Magnetization steps of spins 1 on an 11-site fragment of the body-centred cubic lattice

All 11 sites have spin s = 1. H = Σ J Sᵢ·Sⱼ over 12 bonds:
J = 1 on 1–3, 1–4, 2–5, 2–6, 3–7, 4–7, 4–8, 5–8, 5–9, 6–9, 8–10, 8–11
Bound the lowest energy E(S) of each total spin. With M the total Sᶻ, which M are provably the ground state's in H − hM?

Bounds on E(S) are rounded outwards (lower ones down, upper ones up), and the largest ε is rounded up. Gaps, steps and percentages come from the printed numbers.

The polarized state has E(11) = 12×1 = 12. A magnon Σ uᵢS⁻ᵢ lowers this by ε if εuᵢ = Σⱼ J sⱼ(uᵢ − uⱼ). Here Σⱼ J sⱼ is 2 on {1,2,3,6,7,9}, 3 on {4,5}, 4 on {8} and 1 on {10,11}, which leads to ε(ε − 1)(ε − 2)²(ε³ − 7ε² + 12ε − 2)(ε⁴ − 12ε³ + 47ε² − 66ε + 22) = 0. The largest ε is the top root of ε⁴ − 12ε³ + 47ε² − 66ε + 22, just under 5.5244. With each spin split into 2s spins 1/2, magnons are bosons whose hard cores and SᶻSᶻ repulsion (J > 0) only raise the energy, so E(11 − k) ≥ 12 − 5.5244k, and ε is the saturation field.

For S = 2, split H − (2/3)M into solvable pieces, whose minima add up to a lower bound. S(A) sums the spins on the sites A, and a ⊗ b → c gives the sizes of two spins and of their sum. M′ is a piece's own M:
  (1/3) S₃·S(1,7) is least at 1 ⊗ 2 → 1: (1/3)×(−3) = −1; likewise S₆·S(2,9)
  (1/3) S₄·S(1,7,8) is least at 1 ⊗ 3 → 2: (1/3)×(−4) = −4/3; likewise S₅·S(2,8,9)
  (1/3) S₈·S(10,11) − (2/3)M′ is least at 1 ⊗ 2 → 1: (1/3)×(−3) − (2/3)×1 = −5/3
  (2/3) S₈·S(4,5,10,11) is least at 1 ⊗ 4 → 3: (2/3)×(−5) = −10/3
  (2/3) S(1,7)·S(3,4) − (2/3)M′ is least at 2 ⊗ 2 → 0: (2/3)×(−6) − (2/3)×0 = −4; likewise S(2,9)·S(5,6)
Bonds in several pieces get their full J: 2/3 + 1/3 = 1 on 1–3, 1–4, 4–8, 8–10 (and bonds equivalent by symmetry). The pieces' fields total 2/3 on every site. The sum is −2×1 − 2×4/3 − 5/3 − 10/3 − 2×4 = −53/3, so at M = S, E(S) ≥ −53/3 + (2/3)S.

A moment bound minimizes ⟨H⟩ requiring only ⟨O†O⟩ ≥ 0 for spin polynomials O of a given degree (at degree 3, scalars and vectors on connected sites), and that S² acts as S(S+1) in the moments used. From degree 2 it also uses two facts about a sector's lowest state: ⟨[H, Sᵢ·Sⱼ×Sₖ]⟩ = 0, and ⟨[O, [H, O]]⟩ ≥ 0 for O = Σ c Sᵢ·Sⱼ. At S = 2 the sizes are 18 (<0.1 s), 326 (0.2 s) and 677 (0.3 s) moments. Certified bounds on E(S), with the pieces retuned for each S:
S | multiplets | magnons ≥ | pieces ≥ | degree 1 ≥ | degree 2 ≥ | degree 3 ≥ | trial ≤
10 | 10 | 6.475 | 6.000 | −5.210 | 6.382 | 6.475 | 6.476
9 | 55 | 0.951 | 1.000 | −9.146 | 1.652 | 1.865 | 1.899
8 | 209 | −4.574 | −4.000 | −12.579 | −2.384 | −2.130 | −2.053
7 | 605 | −10.098 | −7.000 | −15.522 | −5.857 | −5.613 | −5.524
6 | 1397 | −15.622 | −10.000 | −17.986 | −8.810 | −8.576 | −8.442
5 | 2640 | −21.147 | −12.000 | −19.984 | −11.257 | −11.041 | −10.943
4 | 4125 | −26.671 | −14.000 | −21.542 | −13.201 | −13.016 | −12.874
3 | 5313 | −32.196 | −15.500 | −22.696 | −14.647 | −14.505 | −14.421
2 | 5500 | −37.720 | −16.334 | −23.498 | −15.610 | −15.512 | −15.393
1 | 4213 | −43.244 | −17.000 | −24.001 | −16.105 | −16.060 | −16.054
0 | 1585 | −48.769 | −17.000 | −22.001 | −15.166 | −15.117 | −15.112

Relative to the spectrum's width, about 12 + 16.054 = 28.054, the worst gaps to the trial energies are 120% for magnons (at S = 0), 6.9% for pieces (at S = 8), 42% for degree 1 (at S = 10), 1.3% for degree 2 (at S = 6) and 0.51% for degree 3 (at S = 4).

M = S is lowest wherever its trial energy − hS is below the lower bound − hS′ of every other spin S′. That proves these steps below saturation:
  M = 1 between h = 0 and −15.512 + 16.054 = 0.542
  M = 2 between h = −15.393 + 16.06 = 0.667 and −14.505 + 15.393 = 0.888
  M = 3 between h = −14.421 + 15.512 = 1.091 and −13.016 + 14.421 = 1.405
  M = 4 between h = −12.874 + 14.505 = 1.631 and −11.041 + 12.874 = 1.833
  M = 5 between h = −10.943 + 13.016 = 2.073 and −8.576 + 10.943 = 2.367
  M = 6 between h = −8.442 + 11.041 = 2.599 and −5.613 + 8.442 = 2.829
  M = 7 between h = −5.524 + 8.576 = 3.052 and −2.13 + 5.524 = 3.394
  M = 8 between h = −2.053 + 5.613 = 3.56 and 1.865 + 2.053 = 3.918
  M = 9 between h = 1.899 + 2.13 = 4.029 and 6.475 − 1.899 = 4.576
  M = 10 between h = 6.476 − 1.865 = 4.611 and 12 − 6.476 = 5.524
The widest of these, at 10/11 of the full M, spans 17% of the saturation field. With the upper and lower bounds swapped, the same test shows that S = 0 is never lowest at any h ≥ 0. The graph is bipartite, so Lieb–Mattis gives S = 1 at h = 0 without any numerics.